46 particles with the inverse-cube repulsion 1/r³ in a periodic 2D cell

46 identical classical particles lie in a periodic cell of area 46, which is a 1 : √3 rectangle. They and their images interact by v(r) = 1/r³. Enclose e₀, the least value of the energy per particle e.

Bounds, including those on the frustration, are rounded outwards (lower ones down, upper ones up). Gaps come from the printed bounds.

The edges are 5.153, 8.926, and the wave exp(2πik·x) with indices (n₁ n₂) has k² = q/79.674, where q = 3n₁² + n₂². Take Ewald's split v = s + w with s = ∫ exp(−τr²) τ^(1/2) dτ/Γ(3/2) over τ > π, and let a hat denote the Fourier transform. Then e = b + ½ Σ s(r) + ½ Σ m ŵ(k). The first sum is over a particle's partners and images, averaged over particles, and the second over k ≠ 0, with m = |Σ exp(2πik·x)|²/2116. The constant is b = [ŵ(0) − w(0)]/2 = 4.18879. Both sums are nonnegative, so e₀ ≥ 4.188.

A Bravais lattice fits if its reciprocal basis has integer indices with determinant ±46. The best found are:
basis | q | first three r (partners) | ½ Σ s | ½ Σ m ŵ | e, at most
(4 −6) (5 4) | 84, 91 | 1.027 (2), 1.069 (2), 1.137 (2) | 0.1626 | 0.1062 | 4.4576
(5 −2) (3 8) | 79, 91 | 0.996 (2), 1.069 (2), 1.186 (2) | 0.1758 | 0.1131 | 4.4777
(2 8) (4 −7) | 76, 97 | 0.977 (2), 1.103 (2), 1.17 (2) | 0.1823 | 0.1163 | 4.4874
(4 −5) (2 9) | 73, 93 | 0.957 (2), 1.08 (2), 1.248 (2) | 0.2014 | 0.1262 | 4.5164
None of 304 numerical descents beats the first.

Following Delsarte and Yudin, move a function g(x) = Σ g_k cos(2πk·x)/46 from the first sum to the second. Both stay nonnegative if g lies below s summed over images and g_k ≥ −ŵ(k), and the bound rises by [g₀ − g(0)]/2. Linear programs find g, and Taylor bounds on boxes prove the inequality. Gaps are relative to the 0.269 between b and the upper bound. Unused waves have g_k = 0, so their ½ Σ m ŵ is dropped, which is listed for the best trial on the same scale. The relaxed (dual) optimum can give an unused wave an impossible m ≤ −0.002, and the first with k² < 5.5 is named.
q up to | waves | lower bound | gap | dropped | violated | seconds
25 | 42 | 4.207 | 93% | 39% | m(3 0) = −0.43 | 0.2
52 | 102 | 4.314 | 53% | 39% | m(4 3) = −0.39 | 0.3
84 | 160 | 4.341 | 43% | 21% | m(4 8) = −0.13 | 0.8
175 | 324 | 4.4475 | 3.8% | under 0.1% | m(2 13) = −0.30 | 0.8
259 | 478 | 4.4513 | 2.3% | under 0.1% | m(2 16) = −0.018 | 2.9
400 | 730 | 4.4515 | 2.3% | under 0.1% | m(7 16) = −0.036 | 4.8
So 4.4515 ≤ e₀ ≤ 4.4576.

Some waves of the best certificate, with m averaged over those related by symmetry (uncertified; 0 means zero within the solvers' tolerance):
indices | number | q | k | ŵ | ŵ + g_k | m, relaxed | m, trial
(0 1) | 2 | 1 | 0.112 | 8.64 | 9.38 | 0 | 0
(1 0) | 2 | 3 | 0.194 | 6.36 | 7.04 | 0 | 0
(0 2) | 2 | 4 | 0.224 | 5.65 | 6.28 | 0 | 0
(4 5) | 4 | 73 | 0.957 | 0.0859 | 0.015 | 0 | 0
(5 0) | 2 | 75 | 0.970 | 0.0778 | 0.00042 | 0 | 0
(2 8) | 4 | 76 | 0.977 | 0.0740 | 0.011 | 0 | 0
(3 7) | 4 | 76 | 0.977 | 0.0740 | 0.010 | 0 | 0
(5 1) | 4 | 76 | 0.977 | 0.0740 | 0.00017 | 0 | 0
(5 2) | 4 | 79 | 0.996 | 0.0639 | 0 | 0.050 | 0
(0 9) | 2 | 81 | 1.008 | 0.0580 | 0 | 0.19 | 0
(1 9) | 4 | 84 | 1.027 | 0.0501 | 0 | 0.058 | 0
(4 6) | 4 | 84 | 1.027 | 0.0501 | 0 | 0.11 | 0.50
(5 3) | 4 | 84 | 1.027 | 0.0501 | 0 | 0.023 | 0
(3 8) | 4 | 91 | 1.069 | 0.0358 | 0 | 0.099 | 0
(5 4) | 4 | 91 | 1.069 | 0.0358 | 0 | 0.39 | 0.50
(2 9) | 4 | 93 | 1.080 | 0.0325 | 0 | 0.069 | 0
(4 7) | 4 | 97 | 1.103 | 0.0269 | 0 | 0.14 | 0
(0 10) | 2 | 100 | 1.120 | 0.0233 | 0 | 0.28 | 0
(5 5) | 4 | 100 | 1.120 | 0.0233 | 0 | 0.19 | 0
(1 10) | 4 | 103 | 1.137 | 0.0202 | 0 | 0.11 | 0.50
(9 2) | 4 | 247 | 1.761 | 3.33×10⁻⁵ | 0.00029 | 0 | 0.50
Over all waves, and from unrounded values, the trial's ½ Σ (ŵ + g_k) m is 5% of the gap, with 5% from (9 2), and its pairs' s − g is the rest.

The infinite triangular crystal has e = 4.4464. This cell provably frustrates it, by between 0.0051 and 0.012 per particle.